A sum of squares for a multi-spin Ising model in a transverse field on the complete bipartite graph of 2 + 3 sites

Each site has a spin ½ with Pauli matrices X, Y, Z, and a string is a product of these. Enclose the lowest eigenvalue E₀ of
  (a) H = Z₁Z₂Z₃Z₄ + Z₁Z₂Z₃Z₅ + Z₁Z₂Z₄Z₅ − 3X₁ − 2X₂ − 2X₃ − 2X₄ − 2X₅
  (b) H = Z₁Z₂Z₃Z₄ + Z₁Z₂Z₃Z₅ + Z₁Z₂Z₄Z₅ − 4X₁ − 4X₂ − 4X₃ − 4X₄ − 4X₅
  (c) H = 2Z₁Z₂Z₃Z₄ + 2Z₁Z₂Z₃Z₅ + 2Z₁Z₂Z₄Z₅ − X₁ − 4X₂ − 4X₃ − 4X₄ − 4X₅

Bounds are rounded outwards (lower ones down, upper ones up). Unless stated otherwise, percentages come from the rounded numbers as printed.

(a) Giving each term its own lowest eigenvalue, E₀ ≥ −14. The aim is to write the energy as a constant plus squares A†A, whose means cannot be negative. H is unchanged by the site permutations (3 4 5) and (3 4). Average the ground state over the group that these generate, and write ≃ between operators that then have equal means. Then H ≃ 3Z₁Z₂Z₃Z₄ − 3X₁ − 2X₂ − 6X₃. In A†A, two strings with real coefficients leave a cross term only if they commute, and a relative factor i reverses that. Take
  A₁ = 10 + 2Z₁Z₂Z₃Z₄ − 10X₃ − Z₃Z₅
    A₁² = 205 + 40Z₁Z₂Z₃Z₄ − 200X₃ − 20Z₃Z₅ − 4Z₁Z₂Z₄Z₅ ≃ 205 + 36Z₁Z₂Z₃Z₄ − 200X₃ − 20Z₃Z₄
  A₂ = 1 + 6Z₁Z₂Z₃Z₅ + Z₃Z₄ + Z₄Z₅ − 4iY₁Z₂Z₃Z₅ − 2iZ₁Y₂Z₃Z₅
    A₂†A₂ = 59 + 12Z₁Z₂Z₃Z₅ + 2Z₃Z₄ + 2Z₄Z₅ + 12Z₁Z₂Z₄Z₅ + 12Z₁Z₂Z₃Z₄ − 48X₁ − 24X₂ + 2Z₃Z₅ + 16X₁X₂ ≃ 59 + 36Z₁Z₂Z₃Z₄ + 6Z₃Z₄ − 48X₁ − 24X₂ + 16X₁X₂
Let W = A₁² + 3A₂†A₂, and compare it with the energy term by term:
operator | coefficient in W | in 48H
Z₁Z₂Z₃Z₄ | 36 + 3·36 = 144 | 144
X₁ | 3·(−48) = −144 | −144
X₂ | 3·(−24) = −72 | −96
X₃ | −200 | −288
Z₃Z₄ | −20 + 3·6 = −2 | 0
X₁X₂ | 3·16 = 48 | 0
1 | 205 + 3·59 = 382 | 0
So 48H ≃ W − 382 − 24X₂ − 88X₃ + 2Z₃Z₄ − 48X₁X₂. As ⟨W⟩ ≥ 0 and no string's mean exceeds 1 in size, E₀ ≥ (−382 − 24 − 88 − 2 − 48)/48 = −34/3 ≥ −11.3334.

For an upper bound, take the state with X₁ = X₂ = X₃ = X₄ = X₅ = 1. Only products of the fixed strings have nonzero means, so ⟨Z₁Z₂Z₃Z₄⟩ = ⟨Z₁Z₂Z₃Z₅⟩ = ⟨Z₁Z₂Z₄Z₅⟩ = 0. This gives ⟨H⟩ = −3 − 2 − 2 − 2 − 2 = −11.

Hence −11.3334 ≤ E₀ ≤ −11, a gap of 3.0% of the trial energy's depth below the spectrum's mean (at 0). Numerically (uncertified) E₀ ≈ −11.1699, so the upper bound has 51% of the slack. Of the unrounded lower bound's slack in the ground state, in shares rounded to add up, the squares in turn hold 36%, 17%, and the leftover terms 47%.

(b) Term by term, E₀ ≥ −23. H is unchanged by the site permutations (3 4 5), (1 2) and (3 4). Average the ground state over the group that these generate, and write ≃ between operators that then have equal means. Then H ≃ 3Z₁Z₂Z₃Z₄ − 8X₁ − 12X₃. Take
  A₁ = 8Z₁Z₂Z₄Z₅ + Z₃Z₅ − 8iY₁Z₂Z₄Z₅
    A₁†A₁ = 129 + 16Z₁Z₂Z₃Z₄ − 128X₁
  A₂ = 6 + Z₁Z₂Z₃Z₅ − 6X₃
    A₂² = 73 + 12Z₁Z₂Z₃Z₅ − 72X₃ ≃ 73 + 12Z₁Z₂Z₃Z₄ − 72X₃
Let W = 3A₁†A₁ + 8A₂²:
operator | in W | in 48H
Z₁Z₂Z₃Z₄ | 3·16 + 8·12 = 144 | 144
X₁ | 3·(−128) = −384 | −384
X₃ | 8·(−72) = −576 | −576
1 | 3·129 + 8·73 = 971 | 0
So 48H ≃ W − 971. As ⟨W⟩ ≥ 0, E₀ ≥ −971/48 ≥ −20.2292.

For an upper bound, take the state with X₁ = X₂ = X₃ = X₄ = X₅ = 1. Then ⟨Z₁Z₂Z₃Z₄⟩ = ⟨Z₁Z₂Z₃Z₅⟩ = ⟨Z₁Z₂Z₄Z₅⟩ = 0. This gives ⟨H⟩ = −4 − 4 − 4 − 4 − 4 = −20.

Hence −20.2292 ≤ E₀ ≤ −20, a gap of 1.1% of the trial energy's depth below the spectrum's mean (at 0). Numerically E₀ ≈ −20.0942, so the lower bound has 59% of the slack. The squares hold 35%, 65%.

(c) Term by term, E₀ ≥ −23. H is unchanged by the site permutations (3 4 5) and (3 4). Average the ground state over the group that these generate, and write ≃ between operators that then have equal means. Then H ≃ 6Z₁Z₂Z₃Z₄ − X₁ − 4X₂ − 12X₃. Take
  A₁ = 9 + 2Z₁Z₂Z₃Z₄ + 2Z₁Z₂Z₄Z₅ − 9X₄ − Z₄Z₅
    A₁² = 171 + 36Z₁Z₂Z₃Z₄ + 36Z₁Z₂Z₄Z₅ − 162X₄ − 18Z₄Z₅ + 8Z₃Z₅ − 4Z₁Z₂Z₃Z₅ − 4Z₁Z₂ ≃ 171 + 68Z₁Z₂Z₃Z₄ − 162X₃ − 10Z₃Z₄ − 4Z₁Z₂
  A₂ = 7 − 2Z₁Z₂Z₃Z₄ − 2Z₁Z₂Z₄Z₅ − 8X₂ − Z₃Z₄ − Z₄Z₅ + 4iZ₁Y₂Z₃Z₄ + iZ₁Y₂Z₃Z₅ + 3iZ₁Y₂Z₄Z₅
    A₂†A₂ = 149 + 36Z₁Z₂Z₃Z₄ + 20Z₁Z₂Z₄Z₅ − 140X₂ − 8Z₃Z₄ − 6Z₄Z₅ + 34Z₃Z₅ + 8Z₁Z₂ + 24Z₁Z₂Z₃Z₅ + 12X₂Z₄Z₅ − 28X₂Z₃Z₅ + 12X₂Z₃Z₄ ≃ 149 + 80Z₁Z₂Z₃Z₄ − 140X₂ + 20Z₃Z₄ + 8Z₁Z₂ − 4X₂Z₃Z₄
Let W = 2A₁² + A₂†A₂:
operator | in W | in 36H
Z₁Z₂Z₃Z₄ | 2·68 + 80 = 216 | 216
X₁ | 0 | −36
X₂ | −140 | −144
X₃ | 2·(−162) = −324 | −432
Z₃Z₄ | 2·(−10) + 20 = 0 | 0
Z₁Z₂ | 2·(−4) + 8 = 0 | 0
X₂Z₃Z₄ | −4 | 0
1 | 2·171 + 149 = 491 | 0
So 36H ≃ W − 491 − 36X₁ − 4X₂ − 108X₃ + 4X₂Z₃Z₄. Thus E₀ ≥ (−491 − 36 − 4 − 108 − 4)/36 = −643/36 ≥ −17.8612.

For an upper bound, take the state with X₁ = X₂ = X₃ = X₄ = X₅ = 1. Then ⟨Z₁Z₂Z₃Z₄⟩ = ⟨Z₁Z₂Z₃Z₅⟩ = ⟨Z₁Z₂Z₄Z₅⟩ = 0. This gives ⟨H⟩ = −1 − 4 − 4 − 4 − 4 = −17.

Hence −17.8612 ≤ E₀ ≤ −17, a gap of 5.1% of the trial energy's depth below the spectrum's mean (at 0). Numerically E₀ ≈ −17.4719, so the upper bound has 55% of the slack. The squares hold 26%, 14%, and the leftover terms 60%.